10 to 80 fermions held together by a power-law potential

N identical fermions move in the three-dimensional continuum at zero total momentum, with H = Σpᵢ²/2m + Σv(rᵢⱼ) over all pairs and v(r) = r⁴. Units are ħ = m = 1. They have four spin states. Bound the bottom E of the spectrum when these hold 3 + 3 + 2 + 2, 4 + 4 + 3 + 3, 8 + 8 + 8 + 8 or 20 + 20 + 20 + 20 particles.

Bounds are rounded outwards (lower ones down, upper ones up), with each boson energy in the summary rounded up. Gaps come from the printed numbers.

Pairs. At zero total momentum H is the sum over pairs of ap² + v with a = 2/N (Hall–Post), so an even pair is above that operator's lowest even level, and an odd pair above its lowest odd one. Even pairs outnumber odd ones by at most Σ(column − row) over the Young diagram whose columns are the spin populations.
Stars. H is also half the sum, over each choice of a central particle, of the others moving independently around it in ap² + v with a = 1/(N − 1) (Lévy-Leblond). They must fill its levels by Pauli's rule. Let Fₙ be the sum of the lowest n states; labels such as 1p count the levels within a partial wave. A spin state with n particles then contributes [(N − n)Fₙ + nFₙ₋₁]/2.
Upper bounds come from determinants of oscillator orbitals, the lowest being exp(−r²/2s), filled in the order x, y, z, xx, xy, xz, yy, …. With Q quanta, their internal kinetic energy is (Q + (3/2)(N − 1))/2s, and their potential energy is a sum of Talmi integrals Iₖ, the means of v in the densities r²ᵏ exp(−r²/2s). As v is convex in r², any tangent α + λr² lies below it, and that solvable problem bounds E from the same side (envelope theory).

N = 3 + 3 + 2 + 2. At a = 1/5 the even and odd levels are at least 1.299 and 2.431. The diagram gives 5, so at least 20 of the 45 pairs are odd, and E ≥ 25 × 1.299 + 20 × 2.431 ≥ 81.0. At a = 1/9 the lowest states are at or above 0.878 (1s) and 1.642 (1p ×3), so E ≥ 7 F₃ + 11 F₂ + 2 F₁ = 7 × 4.162 + 11 × 2.520 + 2 × 0.878 ≥ 58.6. The determinant has Q = 6 and ⟨H⟩ = 9.75/s + (87/4)I₀ + (33/2)I₁ + (27/4)I₂. At s = 0.154, I₀, I₁, … ≈ 0.3557, 0.8301, 1.494, so ⟨H⟩ ≈ 63.31 + 31.52 and E ≤ 94.9. The tangent at r = 0.882 has α ≈ −0.6052 and λ ≈ 1.556, so E ≥ 45α + 19.5√(20λ) ≥ 81.5.

N = 4 + 4 + 3 + 3. At a = 1/7 the even and odd levels are at least 1.038 and 1.942. The diagram gives 1, so at least 45 of the 91 pairs are odd, and E ≥ 46 × 1.038 + 45 × 1.942 ≥ 135.1. At a = 1/13 the lowest states are at or above 0.687 (1s) and 1.285 (1p ×3), so E ≥ 10 F₄ + 15 F₃ + 3 F₂ = 10 × 4.542 + 15 × 3.257 + 3 × 1.972 ≥ 100.1. The determinant has Q = 10 and ⟨H⟩ = 14.75/s + (147/4)I₀ + (77/2)I₁ + (63/4)I₂. At s = 0.137, I₀, I₁, … ≈ 0.2815, 0.6569, 1.182, so ⟨H⟩ ≈ 107.7 + 54.3 and E ≤ 162.0. The tangent at r = 0.846 has α ≈ −0.5122 and λ ≈ 1.431, so E ≥ 91α + 29.5√(28λ) ≥ 140.1.

N = 8 + 8 + 8 + 8. At a = 1/16 the even and odd levels are at least 0.598 and 1.119. The diagram gives −64, so at least 280 of the 496 pairs are odd, and E ≥ 216 × 0.598 + 280 × 1.119 ≥ 442.4. At a = 1/31 the lowest states are at or above 0.385 (1s), 0.720 (1p ×3) and 1.098 (1d ×5), so E ≥ 48 F₈ + 16 F₇ = 48 × 6.937 + 16 × 5.839 ≥ 426.4. The determinant has Q = 44 and ⟨H⟩ = 45.25/s + (1035/8)I₀ + 201I₁ + (169/4)I₂ + 75I₃ + (387/8)I₄. At s = 0.0955, I₀, I₁, … ≈ 0.13680, 0.31921, 0.57458, 0.90290, 1.3042, so ⟨H⟩ ≈ 473.82 + 236.94 and E ≤ 710.8. The tangent at r = 0.803 has α ≈ −0.41578 and λ ≈ 1.2896, so E ≥ 496α + 90.5√(64λ) ≥ 615.9.

N = 20 + 20 + 20 + 20. At a = 1/40 the even and odd levels are at least 0.3248 and 0.6077. The diagram gives −640, so at least 1900 of the 3160 pairs are odd, and E ≥ 1260 × 0.3248 + 1900 × 0.6077 ≥ 1563. At a = 1/79 the lowest states are at or above 0.2063 (1s), 0.3860 (1p ×3), 0.5889 (1d ×5), 0.6324 (2s), 0.8105 (1f ×7) and 0.8708 (2p ×3), so E ≥ 120 F₂₀ + 40 F₁₉ = 120 × 13.2271 + 40 × 12.3563 ≥ 2081. The determinant has Q = 180 and ⟨H⟩ ≈ 149.25/s + (2.733×10⁵) s². At s = 0.0649, ⟨H⟩ ≈ 2300 + 1151 and E ≤ 3451. The tangent at r = 0.75 has α ≈ −0.3164 and λ ≈ 1.125, so E ≥ 3160α + 298.5√(160λ) ≥ 3004.

Summary. The first bound puts every pair in the even level. The gap is between the best lower bound and the upper one, relative to the trial state's kinetic energy.
N | no Pauli rule | parity | stars | envelope | upper bound | gap
3 + 3 + 2 + 2 | 58.4 | 81.0 | 58.6 | 81.5 | 94.9 | 21% (envelope)
4 + 4 + 3 + 3 | 94.4 | 135.1 | 100.1 | 140.1 | 162.0 | 20% (envelope)
8 + 8 + 8 + 8 | 296.6 | 442.4 | 426.4 | 615.9 | 710.8 | 20% (envelope)
20 + 20 + 20 + 20 | 1026 | 1563 | 2081 | 3004 | 3451 | 19% (envelope)
Subtracting the energy of a Gaussian state of as many bosons proves that antisymmetry costs at least 81.5 − 59.3 = 22.2 for N = 10, 140.1 − 95.7 = 44.4 for N = 14, 615.9 − 300.6 = 315.3 for N = 32 and 3004 − 1040 = 1964 for N = 80.